Beyond T2 with three-electron density matrices: propynal (HCCCHO) with C1–C2 at 2 Å, (6e, 6o)

The model geometry is planar Cs, with these bond lengths in Å: C1–C2 1.20; C2–C3 1.43; C3–O 1.19; C1–H1 1.05; C3–H2 1.12. Angles: C2–C1–H1 180°, C1–C2–C3 180°, O–C3–C2 126°, H2–C3–C2 112°. From there C1–C2 is set to 2 Å, the pieces moving rigidly. H is the Coulomb Hamiltonian of 6 electrons in the 6 natural orbitals of a ¹A′ CASSCF/def2-SVP solution, with 11 inner orbitals (10 a′, 1 a″) kept full. This finite model is defined by its integrals in double precision, and its lower bounds say nothing about the continuum.

Orbitals (Cs labels; main atomic weights):
1 (a′): σ(C1–C2); C1/C2 2p 55%, C1/C2 2s 44%
2 (a′): in-plane π(C1–C2); C1 2p 50%, C2 2p 48%
3 (a″): π(C1–C2); C2 2p 47%, C1 2p 47%
4 (a″): π*(C1–C2); C1 2p 53%, C2 2p 42%
5 (a′): in-plane π*(C1–C2); C1 2p 50%, C2 2p 49%
6 (a′): σ*(C1–C2); C1/C2 2s 51%, C1 2p 22%

The determinant Φ with occupations |222000⟩ lies at −188.9250 hartree. E is H's lowest singlet eigenvalue, in millihartree (mEh) from there, and −E will be called the correlation energy. How much of the gap that the two-electron conditions leave do the four three-electron conditions close, and which of them matter?

Energy bounds are rounded outwards (lower ones down, upper ones up). The gaps and percentages that follow come from the printed numbers, except the last sentence's shares, which are rounded to add up to 100%.

⟨H⟩ is linear in the one- and two-electron density matrices (the moments), so its minimum under conditions that every state obeys is a lower bound, here certified in interval arithmetic. The minimizing moments are called the optimum. With annihilators a, occupations n = a†a and their total N, ⟨B†B⟩ ≥ 0 for any linear combination B of monomials aa (D), a†a† (Q) or a†a (G). For aaa (T1) or a†aa (T2), the three-electron terms cancel in ⟨B†B + BB†⟩ ≥ 0. The moments are spin-invariant, and obey the sum rules ⟨X(N − 6)⟩ = ⟨XS_z⟩ = 0 for X = 1 or a†a.

Full CI (95 ¹A′ functions) gives a state Ψ with the leading weights |222000⟩ 0.505, |220200⟩ 0.106, |211110⟩ 0.104, |202020⟩ 0.102, |112011⟩ 0.039, |121101⟩ 0.037. With such a weight, Φ may lie well above the Hartree–Fock determinant, which would make relative gaps look smaller. Ψ proves E ≤ −291.027 and is numerically exact, so a lower bound's gap to that is its own slack. With two-electron moments alone:
conditions | E ≥ | gap | gap over −E | seconds
DQG | −305.53 | 14.503 | 5.0% | 0.2
DQG+T1 | −298.19 | 7.163 | 2.5% | 0.3
DQG+T1+T2 | −294.19 | 3.163 | 1.1% | 1.2

T1 and T2 each ask only that a sum of two squares be positive. With three-electron moments as further unknowns, each square can be held positive alone: ⟨B†B⟩ ≥ 0 for B of type aaa (D3) and a†a†a† (Q3), which add up to T1, and a†aa (E3) and a†a†a (F3), which add up to T2. The sum rules, now also with X = a†a†aa, tie the 20 electron triples to the 15 pairs. The unknowns grow from 204 to 1,579, and the new conditions are matrices of these sizes, by spatial symmetry.
operators | a′ | a″
D3, Q3, spin 1/2 | 36 | 34
D3, Q3, spin 3/2 | 8 | 12
E3, F3, spin 1/2 | 112 | 104
E3, F3, spin 3/2 | 44 | 46

Each line below adds some of them to DQG+T1+T2. An eigenvalue is the least value of a condition's mean square over B with coefficients of norm 1, and the last column has those below −10⁻⁵ of the conditions left out, at the optimum found. That optimum is uncertified. Its three-electron moments do not enter ⟨H⟩ and need not be unique, so one violated inequality can sometimes be mended at no cost, even where the whole condition cannot.
added | E ≥ | gap over −E | share of the DQG+T1+T2 gap closed | seconds | eigenvalues
D3 and Q3 | −294.12 | 1.1% | 2.2% | 6.0 | E3 −0.018, F3 −0.020
E3 | −291.639 | 0.21% | 81% | 7.1 | D3 −0.00015, Q3 −0.00058, F3 −0.00095
F3 | −291.624 | 0.21% | 81% | 7.7 | D3 −0.00086, Q3 −0.00017, E3 −0.0012
E3 and F3 | −291.447 | 0.14% | 87% | 10 | D3 −0.00003, Q3 −0.00005
all four | −291.445 | 0.14% | 87% | 9.9 | –

With D3 and Q3, the optimum violates F3, for example on orbitals 4 [π*(C1–C2)], 5 [in-plane π*(C1–C2)] and 6 [σ*(C1–C2)]. Take B₁ = a†₄↑a†₆↑a₆↓ and B₂ = a†₄↑a†₅↑a₅↓.
rounded mean of | Ψ | optimum
B₁†B₁ = (1−n₄↑)(1−n₆↑)n₆↓ = n₆↓ − n₄↑n₆↓ − n₆↑n₆↓ + n₄↑n₆↑n₆↓ | 0.0197 | 0.0198
B₂†B₂ = (1−n₄↑)(1−n₅↑)n₅↓ | 0.0222 | 0.0192
B₁†B₂ = (1−n₄↑)a†₅↑a†₆↓a₆↑a₅↓ | −0.0186 | −0.0221
In the last column the cross term's size exceeds the Cauchy–Schwarz limit √(0.0198×0.0192) = 0.0195. For B = B₁ + B₂, ⟨B†B⟩ = 0.0198 + 0.0192 − 2×0.0221 = −0.0052, against 0.0047 in Ψ. T2 lets this pass, because the optimum's ⟨BB†⟩ is about 0.010, which makes up for it. Imposing this 2×2 block alone gains next to nothing.

With E3, the optimum violates F3, for example on orbitals 1 [σ(C1–C2)], 4 [π*(C1–C2)] and 6 [σ*(C1–C2)]. Take B₁ = n₁↓a†₄↑, B₂ = a†₆↑a†₆↓a₄↓ and B₃ = a†₁↑a†₁↓a₄↓.
rounded mean of | Ψ | optimum
B₁†B₁ = n₁↓(1−n₄↑) = n₁↓ − n₁↓n₄↑ | 0.69269 | 0.69483
B₂†B₂ = n₄↓(1−n₆↑)(1−n₆↓) | 0.19388 | 0.19219
B₃†B₃ = (1−n₁↑)(1−n₁↓)n₄↓ | 0.01397 | 0.01320
B₁†B₂ = −n₁↓a†₆↑a†₆↓a₄↓a₄↑ | −0.01641 | −0.01707
B₁†B₃ = −a†₁↓a₄↑a₁↓a†₁↑a†₁↓a₄↓ = −a†₁↑a†₁↓a₄↓a₄↑ | 0.01281 | 0.01381
B₂†B₃ = n₄↓a†₁↑a†₁↓a₆↓a₆↑ | −0.05117 | −0.05046
For B = B₁ − 12B₂ − 45B₃, the last column gives ⟨B†B⟩ = 0.69483 + 144×0.19219 + 2025×0.01320 + 24×0.01707 − 90×0.01381 − 1080×0.05046 = −0.22983, against 0.87800 in Ψ. T2 lets this pass, because the optimum's ⟨BB†⟩ is about 1212, which makes up for it. Imposing this 3×3 block alone gains next to nothing.

The optima can be compared with Ψ. In this selection, n with no arrow counts both spins, and S is an orbital's spin.
rounded mean of | Ψ | all four | DQG+T1+T2 | DQG
n₁ | 1.818 | 1.817 | 1.818 | 1.829
n₂ | 1.507 | 1.510 | 1.522 | 1.497
n₃ | 1.503 | 1.506 | 1.521 | 1.483
n₄ | 0.494 | 0.491 | 0.475 | 0.507
n₅ | 0.488 | 0.485 | 0.472 | 0.489
n₆ | 0.191 | 0.191 | 0.192 | 0.195
a†₄↑a†₄↓a₃↓a₃↑ | −0.331 | −0.330 | −0.327 | −0.316
a†₅↑a†₅↓a₂↓a₂↑ | −0.327 | −0.326 | −0.324 | −0.304
a†₆↑a†₆↓a₁↓a₁↑ | −0.180 | −0.180 | −0.179 | −0.186
S₂·S₃ | −0.074 | −0.074 | −0.075 | −0.078
S₁·S₂ | −0.038 | −0.038 | −0.039 | −0.048

So −291.445 ≤ E ≤ −291.027. The three-electron conditions divide the gap by about 3.163/0.418 = 7.6, for 8.3 times the run time. What is left is the sum of the certificate's squares in Ψ. In the one found, before rounding, E3 holds 50%, F3 holds 48% and the others 2%.